The order of the low levels of two electrons on charges 1, 1, 1, 1 and 1/2 (trigonal bipyramid, R = 2 bohr)

Two electrons move in the continuum around fixed point charges: X(1) and X(2) are the poles of a trigonal bipyramid with every edge R, and X(3), X(4) and X(5) go round its equator, where R = 2. In atomic units Ĥ = h₁ + h₂ + 1/r₁₂, with h = −∇²/2 − 1/r_X(1) − 1/r_X(2) − 1/r_X(3) − 1/r_X(4) − (1/2)/r_X(5). Energies omit the Coulomb energy among the centres, 4·(1/2)/2 + 5·1/2 + 1/3.266 ≈ 3.806. The point group is C2v, with X(1) at (0, 1.63, 0.13), X(3) at (1.00, 0, −0.45) and X(5) at (0, 0, 1.28) and the others placed by symmetry. Levels are numbered 1¹A₁, 2¹A₁, … in each sector. How much of their order can be proved?

Bounds are rounded outwards (lower ones down, upper ones up). Gaps come from the printed numbers.

The states of h below −0.48 are counted by the eigenvalues above 1 of its Birman–Schwinger kernel. Expanding that in 1425 Sturmians, with a bound on the rest, shows that eigenvalue number 30 is at most 0.961, so there are only 29: 12×a₁ + 7×b₂ + 7×b₁ + 3×a₂. Gaussian orbitals |i⟩ approximate those, and 3×a₁ + b₂ + a₂ + b₁ more allow for correlation. Bounds on their residuals prove h ≥ Σ eᵢ|i⟩⟨i| − 0.48(1 − P), where P projects on all 35. These are the main ones used below, with their radius about the centre of charge, their mean inverse distance from each kind of centre (which shows where they sit) and their e:

orbital | √⟨r²⟩ | ⟨1/r_X(1)⟩ | ⟨1/r_X(3)⟩ | ⟨1/r_X(5)⟩ | e
1a₁ | 1.41 | 0.62 | 0.82 | 0.63 | −2.5226
1b₂ | 1.93 | 0.80 | 0.52 | 0.50 | −1.9053
1b₁ | 1.79 | 0.47 | 0.86 | 0.49 | −1.7943
2a₁ | 1.98 | 0.51 | 0.59 | 0.71 | −1.6169
3a₁ | 2.3 | 0.66 | 0.50 | 0.54 | −1.3696
4a₁ | 3.0 | 0.38 | 0.42 | 0.40 | −1.1318
1a₂ | 2.8 | 0.42 | 0.42 | 0.37 | −1.0444
2b₂ | 2.9 | 0.42 | 0.39 | 0.40 | −1.0219

Without repulsion a configuration has its bare energy, the sum of its e. A state with an electron outside P is only known to lie above −2.5226 − 0.48 = −3.0026, a ceiling on every bound from these orbitals. Bazley's projection restores part of the repulsion: by Cauchy–Schwarz, 1/r₁₂ is at least the operator that is (Q r₁₂ Q)⁻¹ on a set Q of configurations and 0 elsewhere, so that replacement lowers every level. Here Q holds all 1225 products, and the true Ĥ in the same space gives upper bounds (27 s). Each gap is relative to the level's distance below the one-electron ion at −2.522.

level | leading configuration (uncertified) | its bare energy | lower | upper | gap
1¹A₁ | (1a₁)² 95% | −2.5226 − 2.5226 = −5.0452 | −4.437 | −4.408 | 1.5%
1³B₂ | 1a₁ 1b₂ 98% | −2.5226 − 1.9053 = −4.4279 | −4.010 | −3.998 | 0.81%
1³B₁ | 1a₁ 1b₁ 98% | −2.5226 − 1.7943 = −4.3169 | −3.873 | −3.859 | 1.0%
1¹B₂ | 1a₁ 1b₂ 94% | −2.5226 − 1.9053 = −4.4279 | −3.847 | −3.803 | 3.4%
1³A₁ | 1a₁ 2a₁ 98% | −2.5226 − 1.6169 = −4.1395 | −3.710 | −3.696 | 1.2%
1¹B₁ | 1a₁ 1b₁ 91% | −2.5226 − 1.7943 = −4.3169 | −3.704 | −3.656 | 4.2%
2¹A₁ | 1a₁ 2a₁ 86% | −2.5226 − 1.6169 = −4.1395 | −3.614 | −3.579 | 3.3%
2³A₁ | 1a₁ 3a₁ 96% | −2.5226 − 1.3696 = −3.8922 | −3.484 | −3.465 | 2.0%
3¹A₁ | 1a₁ 3a₁ 64% | −2.5226 − 1.3696 = −3.8922 | −3.484 | −3.462 | 2.3%
3³A₁ | 1a₁ 4a₁ 94% | −2.5226 − 1.1318 = −3.6544 | −3.314 | −3.303 | 1.4%
1¹A₂ | 1b₂ 1b₁ 64% | −1.9053 − 1.7943 = −3.6996 | −3.304 | −3.294 | 1.3%
4¹A₁ | 1a₁ 4a₁ 72% | −2.5226 − 1.1318 = −3.6544 | −3.298 | −3.278 | 2.6%
1³A₂ | 1b₂ 1b₁ 98% | −1.9053 − 1.7943 = −3.6996 | −3.274 | −3.258 | 2.2%
5¹A₁ | (1b₂)² 45% | −1.9053 − 1.9053 = −3.8106 | −3.243 | −3.194 | 7.3%
2¹B₂ | 1a₁ 2b₂ 75% | −2.5226 − 1.0219 = −3.5445 | −3.216 | −3.205 | 1.6%
2³A₂ | 1a₁ 1a₂ 94% | −2.5226 − 1.0444 = −3.5670 | −3.213 | −3.200 | 1.9%
2³B₂ | 1a₁ 2b₂ 92% | −2.5226 − 1.0219 = −3.5445 | −3.199 | −3.186 | 2.0%

The same calculation puts every other level at −3.184 or above, so exactly 9·1 + 8·3 = 33 states lie lower, counting each level's spin and spatial degeneracy. The proved order is 1¹A₁ < 1³B₂ < 1³B₁ < 1¹B₂ < {1³A₁, 1¹B₁} < 2¹A₁ < {2³A₁, 3¹A₁} < {3³A₁, 1¹A₂, 4¹A₁} < 1³A₂ < {5¹A₁, 2¹B₂, 2³A₂, 2³B₂}, with chains of overlapping enclosures in braces. Within braces, 3³A₁ lies below 4¹A₁; 2¹B₂ and 2³A₂ lie below 2³B₂. Repulsion puts 1³B₁ below 1¹B₂, although 1a₁ 1b₁ starts 0.1110 above 1a₁ 1b₂.

Separate Temple–Lehmann bounds with correlated Gaussians narrow 1¹A₁ to [−4.41349043, −4.41348236], 1³B₂ to [−4.00007355, −4.00006581], 1³B₁ to [−3.8616440, −3.8616309], 2¹A₁ to [−3.5897, −3.5873] and 3¹A₁ to [−3.4709, −3.4670].

Where one configuration makes up at least half of both a triplet and a singlet of the same symmetry, the best of these enclosures test Hund's rule. The means are those of the pure configuration in each spin:

configuration | levels | ⟨r₁₂⟩ | ⟨1/r₁₂⟩ | singlet − triplet | lower level
1a₁ 1b₂ | 1³B₂, 1¹B₂ | 2.56, 1.87 | 0.444, 0.690 | [0.15306581, 0.19707355] | triplet
1a₁ 1b₁ | 1³B₁, 1¹B₁ | 2.40, 1.77 | 0.473, 0.749 | [0.1576309, 0.2056440] | triplet
1a₁ 2a₁ | 1³A₁, 2¹A₁ | 2.48, 2.04 | 0.461, 0.641 | [0.1063, 0.1227] | triplet
1a₁ 3a₁ | 2³A₁, 3¹A₁ | 2.58, 2.45 | 0.445, 0.558 | [−0.0059, 0.0170] | undecided
1a₁ 4a₁ | 3³A₁, 4¹A₁ | 3.13, 3.05 | 0.371, 0.443 | [0.005, 0.036] | triplet
1b₂ 1b₁ | 1³A₂, 1¹A₂ | 2.49, 2.46 | 0.457, 0.500 | [−0.046, −0.020] | singlet
1a₁ 2b₂ | 2³B₂, 2¹B₂ | 3.02, 2.98 | 0.385, 0.419 | [−0.030, −0.006] | singlet